Choosing moments to bound the energy of a nine-site piece of the square lattice in the Hubbard model

The sites, with one orbital each, lie on a square grid:

 1   2   3   4   5
 6   7       8   9

The 10 nearest-neighbour bonds are 1–2–3–4–5, 6–7, 8–9, 1–6, 2–7, 4–8 and 5–9. The Hamiltonian is H = −Σ tᵢⱼhᵢⱼ + U Σ nᵢ↑nᵢ↓, where hᵢⱼ = Σσ (c†ᵢσ cⱼσ + h.c.) hops along a bond. The hopping tᵢⱼ is 0.3 on 2–3 and 3–4, and 1 on the other bonds, with U = 8.

E₀ is the lowest energy of this finite lattice model with five electrons. Which of 10 families of constraints raise a lower bound on it most cheaply?

Bounds are rounded outwards (lower ones down, upper ones up), and in the table of candidates, shares between 1.5% and 2% are rounded down. Unless stated otherwise, gaps and percentages come from the printed numbers.

The one-electron levels are ±2.023, ±2, ±0.297 and 0 (three times), so five free electrons leave an open shell, with one in the orbital at −0.297, at a total of −8.34. With the interaction, the best determinant found gives E₀ ≤ −5.0865, and a Lanczos vector of spin 1/2 over 3024 determinants gives E₀ ≤ −6.5157. Their difference, 1.4292, serves as the correlation energy.

A ground state chosen with total Sᶻ = ½ makes the matrix ⟨A†B⟩ positive semidefinite for A, B in any list of operators, and has ⟨A†(Σnᵢ − 5)⟩ = ⟨A†(Sᶻ − ½)⟩ = 0, so the least ⟨H⟩ under these conditions is a lower bound. The first list has 1, cᵢσ, nᵢ, nᵢ↑nᵢ↓, cᵢ↑cᵢ↓, the spins Sᵢ and their adjoints. Operators that lead to an impossible sector are set to annihilate the state. Averaging over the eight permutations of the sites that preserve H leaves 169 unknown moments, and the bound is −8.3424, which up to rounding is no better than dropping the interaction.

At site 2 the equations of motion are
  [c₂↑, H] = −c₁↑ − 0.3c₃↑ − c₇↑ + 8n₂↓c₂↑,
  [n₂↓c₂↑, H] = 8n₂↓c₂↑ − (n₂↓c₁↑ − S⁻₂c₁↓ + c†₁↓c₂↑c₂↓) − 0.3(n₂↓c₃↑ − S⁻₂c₃↓ + c†₃↓c₂↑c₂↓) − (n₂↓c₇↑ − S⁻₂c₇↓ + c†₇↓c₂↑c₂↓).
They suggest some of these 10 candidates, each taken together with adjoints, spin-rotated images and i ↔ j:
- Hubbard operators: nᵢ↓cᵢ↑ on the 9 sites
- bond hops: c†ᵢσ cⱼσ′ on the 10 bonds
- bond pairs: cᵢσ cⱼσ′ on the 10 bonds
- spin-dressed electrons: Sᶻᵢcⱼ↑ + S⁻ᵢcⱼ↓ on the 10 bonds
- charge-dressed electrons: nᵢcⱼ↑ on the 10 bonds
- electron triples: cᵢ↑cᵢ↓cⱼ↑ on the 10 bonds
- assisted hops: Σσ (nᵢ,−σ − ½)c†ᵢσ cⱼσ on the 10 bonds
- distant spin dressings: Sᶻᵢcₖ↑ + S⁻ᵢcₖ↓ on the 9 pairs i, k two bonds apart
- distant hops: c†ᵢσ cₖσ′ on the 9 pairs i, k two bonds apart
- three-site density matrices: ρ ⪰ 0 on the 13 connected triples

Each round tries every candidate left. The table gives the share of the remaining gap that it closes, and in brackets the moments that it adds. Of those that close at least 2% and a third of the round's largest share, the best per added moment is kept. A row ends when its family is kept. We stop after five rounds. Figures for sets whose bounds aren't printed use unrounded values.

candidate | round 1 | round 2 | round 3 | round 4 | round 5
Hubbard operators | 82% (70)
bond hops | 66% (256) | 3% (244) | 19% (211) | 10% (185) | 21% (161)
bond pairs | 0% (113) | 0% (101) | 0% (89) | 0% (89) | 1.5% (79)
spin-dressed electrons | 0% (177) | 62% (227)
charge-dressed electrons | 0.2% (168) | 32% (218) | 55% (324) | 67% (409)
electron triples | 0% (122) | 0% (110) | 0% (100) | 0.1% (100) | 4% (90)
assisted hops | 34% (217) | 32% (195) | 13% (195) | 26% (181) | 17% (151)
distant spin dressings | 0% (163) | 33% (206) | 62% (343)
distant hops | 0% (255) | 0% (243) | 2% (213) | 4% (186) | 2% (168)
three-site density matrices | 85% (656) | 70% (618) | 70% (523) | 68% (474) | 87% (391)

round | added | moments | largest block | seconds for the kept set | E₀ ≥ | gap/correlation energy
1 | Hubbard operators | 239 | 11 | 0.1 | −6.8396 | 23%
2 | spin-dressed electrons | 466 | 14 | 0.4 | −6.6372 | 8.5%
3 | distant spin dressings | 809 | 20 | 1.0 | −6.5621 | 3.2%
4 | charge-dressed electrons | 1218 | 26 | 2.6 | −6.5312 | 1.1%
5 | three-site density matrices | 1609 | 26 | 6.0 | −6.5177 | 0.14%

The spin-dressed electrons work together with the Hubbard operators: they raise the bound by under 0.001 in round 1, but by 0.2024 in round 2. Once the Hubbard operators are in, the gain from three-site density matrices falls from 1.557 to 0.228. Leaving one family out of the final set multiplies its gap by 29 (Hubbard operators), 10 (spin-dressed electrons), 3.2 (distant spin dressings), 7.6 (charge-dressed electrons) and 7.8 (three-site density matrices).

Here are some uncertified moments of the optima found, beside the symmetry-averaged trial state's. Spin correlations are left out where the energy needn't fix them yet.

moment | round 1 | round 2 | round 5 | trial state
⟨n₁⟩ | 0.510 | 0.521 | 0.510 | 0.510
⟨n₂⟩ | 0.565 | 0.537 | 0.510 | 0.509
⟨n₃⟩ | 0.702 | 0.765 | 0.916 | 0.919
⟨n₆⟩ | 0.564 | 0.538 | 0.512 | 0.511
⟨n₁↑n₁↓⟩ | 0.007 | 0.008 | 0.009 | 0.009
⟨n₂↑n₂↓⟩ | 0.007 | 0.009 | 0.010 | 0.010
⟨n₃↑n₃↓⟩ | 0.0003 | 0.0003 | 0.001 | 0.001
⟨n₆↑n₆↓⟩ | 0.007 | 0.009 | 0.009 | 0.009
⟨h₁₂⟩ | 0.834 | 0.848 | 0.851 | 0.852
⟨h₁₆⟩ | 0.895 | 0.886 | 0.876 | 0.877
⟨h₂₃⟩ | 0.608 | 0.415 | 0.325 | 0.317
⟨S₁·S₂⟩ | – | −0.106 | −0.098 | −0.098
⟨S₁·S₆⟩ | – | −0.107 | −0.107 | −0.108
⟨S₂·S₃⟩ | – | −0.008 | −0.010 | −0.009

The mean occupations per one-electron orbital, each rounded on its own, are:

level | round 1 | round 2 | round 5 | trial state
−2.023 | 1.741 | 1.759 | 1.755 | 1.755
−2.000 | 1.737 | 1.755 | 1.758 | 1.759
−0.297 | 1.010 | 0.791 | 0.794 | 0.790
0.000 | 0.155 | 0.153 | 0.114 | 0.112
0.297 | 0.046 | 0.211 | 0.298 | 0.306
2.000 | 0.00007 | 0.014 | 0.026 | 0.026
2.023 | 0.0002 | 0.013 | 0.027 | 0.027

With the multipliers checked in interval arithmetic, the families kept give −6.5177 ≤ E₀ ≤ −6.5157. For other values of U, here is the bracket with the first list and Hubbard operators, and the share of it that one more family closes.

U | −8 | −2 | 1 | 2 | 4 | 16
E₀ ≤ | −19.375 | −10.065 | −7.813 | −7.440 | −6.971 | −6.175
E₀ ≥ | −20.987 | −10.537 | −7.867 | −7.568 | −7.195 | −6.594
bond hops | 1% | 3% | 8% | 3% | 2% | 7%
bond pairs | 0% | 0% | 0% | 0% | 0% | 0%
spin-dressed electrons | 13% | 10% | 49% | 53% | 58% | 65%
charge-dressed electrons | 31% | 29% | 40% | 36% | 30% | 37%
electron triples | 0% | 0% | 0% | 0% | 0% | 0%
assisted hops | 8% | 0% | 0% | 0% | 8% | 60%
distant spin dressings | 11% | 27% | 59% | 57% | 48% | 22%
distant hops | 0% | 0% | 0% | 0% | 0% | 0.1%
three-site density matrices | 76% | 72% | 67% | 68% | 68% | 74%